An infinite chain of crossed dimers of Be, with a cell of 6.2 bohr and model ions

The chain runs along x with period a = 6.2 bohr, and each cell holds Be at ±(0, 2.15, 0), ±(1/2, 0, 2.15), given as (x/a, y, z) with y and z in bohr. The atoms are clamped model ions, with Z = 2, r_c = 1 for Be. They repel as point charges, and attract an electron by −Z[erf(2r/r_c + 2) + erf(2r/r_c − 2)]/2r. Electrons, N = 8 per cell, move in all of three-dimensional space with kinetic energy p²/2 and repulsion 1/r (atomic units). Bound the ground-state energy per cell, e, in the limit of long periodic supercells. Then do the same for a second geometry (dimerized chain), with N = 4. That chain runs along x with period a = 8.4 bohr, and each cell holds Be at ±(0.225, 0, 0), given as (x/a, y, z) with y and z in bohr.

Bounds are rounded outwards (lower ones down, upper ones up). Gaps, percentages and bounds on energy differences come from the printed numbers.

From below. Replace the repulsion by erf(r/s)/r with s = 2.1, which is smaller and has a positive Fourier transform. Its energy then lies above its tangent at any reference charge (Onsager). Neutralize each ion by Gaussian clouds ∝ exp(−r²/w²), with the charges 2 (w = 1.9). The electrons become independent, and a cloud of charge q adds q erf(r/√(w² + s²))/r to its ion's potential, which makes it short-ranged:

r | 0.6 | 1 | 3 | 4 | 6
Be | 0.36 | −0.24 | −0.089 | −0.023 | −0.00091

The constants per cell are −N/(s√π) = −2.149 for the electrons' self-energy, −2.647 for the clouds', and 0.698 from the leftover repulsions Σqq′ erfc(d/√(w² + w′² + s²))/d between sites at distance d. They come from these pairs, at unrounded d:

pair | d | number per cell | energy
Be–Be | 4.300 | 2 | 0.139
Be–Be | 4.342 | 8 | 0.529
Be–Be | 6.200 | 4 | 0.026
Be–Be | 7.545 | 4 | 0.004
others | – | – | 0.0002

Neumann walls can only lower the levels, so cut space at a centred tube of cross-section 16 × 16. Outside it the potential exceeds −0.0013, so nothing there lies below the Fermi level, −0.0121. Each screened ion's potential is negative from the walls on, so adding its mirror images lowers the potential inside and makes it periodic. Those bands are certified with 3154 cosine and plane waves, where a Schur complement for the others costs 0.00041 (partly a fixed safety margin on the levels), and on 25 k-points, where concavity in k costs 0.0016. With both allowances they sum to at least −1.276, and the occupied ones, with all but the farthest waves' part of that complement, are:

band | parity | near k = 0 | sampled range | electrons | energy
1 | even in y, even in z | −0.374 | −0.374 to −0.246 | 2 | −0.662
2 | even in y, even in z | −0.022 | −0.246 to −0.012 | 2 | −0.202
3 | odd in y, even in z | −0.144 | −0.144 to −0.024 | 2 | −0.205
4 | even in y, odd in z | −0.144 | −0.144 to −0.024 | 2 | −0.205
The energies total −1.274. Concavity, the farthest waves and rounding take off another 0.002.

From above. Take Bloch orbitals that vanish on the walls (2793 waves, periodic parts frozen around each of 9 k-points). Confining the electric field to the tube can only raise its energy (Thomson), which bounds the electrostatics by an Ewald sum over mirror images, whose cores only repel. The freezing damps exchange at separation r by no more than a factor 1 − (r/30)², and what lies beyond is negative and dropped.

trial state | kinetic | ions and Hartree ≤ | exchange ≤ | e ≤ | time
unpolarized | 1.804 | −3.910 | −1.581 | −3.68 | 5 s

The lower bound depends on the clouds as follows, each with its own s. The sums list the three constants in the order above, and gaps are relative to the trial state's exchange energy.

clouds | s | constants + bands | e ≥ | gap to −3.68, over 1.581 | time
points (w = 0) | 2.8 | −1.612 − 3.224 + 0.269 − 1.194 | −5.77 | 132% | 4 s
2 (w = 1.9) | 2.1 | −2.149 − 2.647 + 0.698 − 1.276 | −5.38 | 108% | 4 s

At fixed clouds, s trades two losses, measured here in the best trial state: the dropped repulsion erfc(r/s)/r, mirror images included, and the energy of the density's fluctuations about its mean.

s | dropped repulsion | fluctuations | constants + bands | e ≥
0.95 | 0.124 | 3.28 | −4.751 − 3.167 + 0.297 − 0.146 | −7.77
1.5 | 0.326 | 1.66 | −3.009 − 2.933 + 0.441 − 0.441 | −5.95
2.1 | 0.664 | 0.944 | −2.149 − 2.647 + 0.698 − 1.276 | −5.38
2.6 | 1.03 | 0.643 | −1.736 − 2.414 + 0.993 − 2.379 | −5.54
3.2 | 1.55 | 0.436 | −1.410 − 2.160 + 1.433 − 3.924 | −6.07

The walls can also be moved in. The spreads are the electrons' uncertified rms y and z.

tube | potential outside ≥ | e ≥ (Neumann) | spread | e ≤ (Dirichlet) | spread
11 × 11 | −0.062 | −5.50 | some at the floor | −3.56 | 1.96, 1.96
14 × 14 | −0.0068 | −5.39 | 2.25, 2.25 | −3.68 | 2.08, 2.08
16 × 16 | −0.0013 | −5.38 | 2.29, 2.29 | −3.68 | 2.18, 2.18

So −5.38 ≤ e ≤ −3.68, a gap of 0.213 per electron. Per cell it is 108% of the trial exchange energy and 46% of the upper bound's size. Narrowing the tube to 11 × 11 costs 0.12 below and 0.12 above, and there the proved floor outside, which is not sharp, limits the Fermi level. At s = 2.1 the two losses make up 39.1% and 55.5% of the gap, and the band sum's allowances 0.1%, which leaves 5.3% for the rest.

The second chain. With s = 2.6 and the clouds 1.1 (w = 1.7) + 0.9 (w = 2.5), the pair terms include 0.1841 from 1 Be–Be at 3.780, 0.0844 from 1 Be–Be at 4.620 and 0.0029 from 2 Be–Be at 8.400. In a tube of 12 × 12, the floor outside is −0.0080 and the bands fill to −0.0454:

band | parity | near k = 0 | sampled range | electrons | energy
1 | even in y, even in z | −0.288 | −0.288 to −0.243 | 2 | −0.5388
2 | even in y, even in z | −0.025 | −0.187 to −0.025 | 1.79 | −0.2258
3 | odd in y, even in z | −0.045 | −0.045 to 0.014 | 0.14 | −0.0064
4 | even in y, odd in z | −0.045 | −0.045 to 0.014 | 0.07 | −0.0032
The energies total −0.7742. Concavity, the farthest waves and rounding take off another 0.0009.

trial state | kinetic | ions and Hartree ≤ | exchange ≤ | e ≤ | time
unpolarized | 0.8065 | −1.9105 | −0.7307 | −1.834 | 2 s

clouds | s | constants + bands | e ≥ | gap to −1.841, over 0.7307 | time
points (w = 0) | 3.3 | −0.6839 − 1.3677 + 0.1530 − 0.7524 | −2.651 | 111% | 2 s
2 (w = 2.1) | 2.6 | −0.8680 − 1.1435 + 0.2731 − 0.7877 | −2.527 | 94% | 2 s
1.1 (w = 1.7) + 0.9 (w = 2.5) | 2.6 | −0.8680 − 1.1541 + 0.2714 − 0.7751 | −2.526 | 94% | 3 s

s | dropped repulsion | fluctuations | constants + bands | e ≥
1.2 | 0.0715 | 1.21 | −1.8806 − 1.4398 + 0.1376 − 0.1373 | −3.321
1.8 | 0.156 | 0.646 | −1.2538 − 1.3200 + 0.1828 − 0.3239 | −2.715
2.6 | 0.306 | 0.341 | −0.8680 − 1.1541 + 0.2714 − 0.7751 | −2.526
3.2 | 0.435 | 0.232 | −0.7052 − 1.0403 + 0.3545 − 1.1820 | −2.573
3.9 | 0.594 | 0.159 | −0.5787 − 0.9244 + 0.4628 − 1.6562 | −2.697

tube | potential outside ≥ | e ≥ (Neumann) | spread | e ≤ (Dirichlet) | spread
7 × 7 | −0.16 | −2.774 | some at the floor | −1.657 | 1.19, 1.19
10 × 10 | −0.029 | −2.544 | 1.60, 1.60 | −1.841 | 1.41, 1.41
12 × 12 | −0.0080 | −2.526 | 1.53, 1.49 | −1.834 | 1.48, 1.67

So −2.526 ≤ e ≤ −1.841, a gap of 0.171 per electron. Per atom (4 in the first cell and 2 in the second), the second energy minus the first lies between −0.343 and 0.425, though the upper bounds alone differ by −0.0005.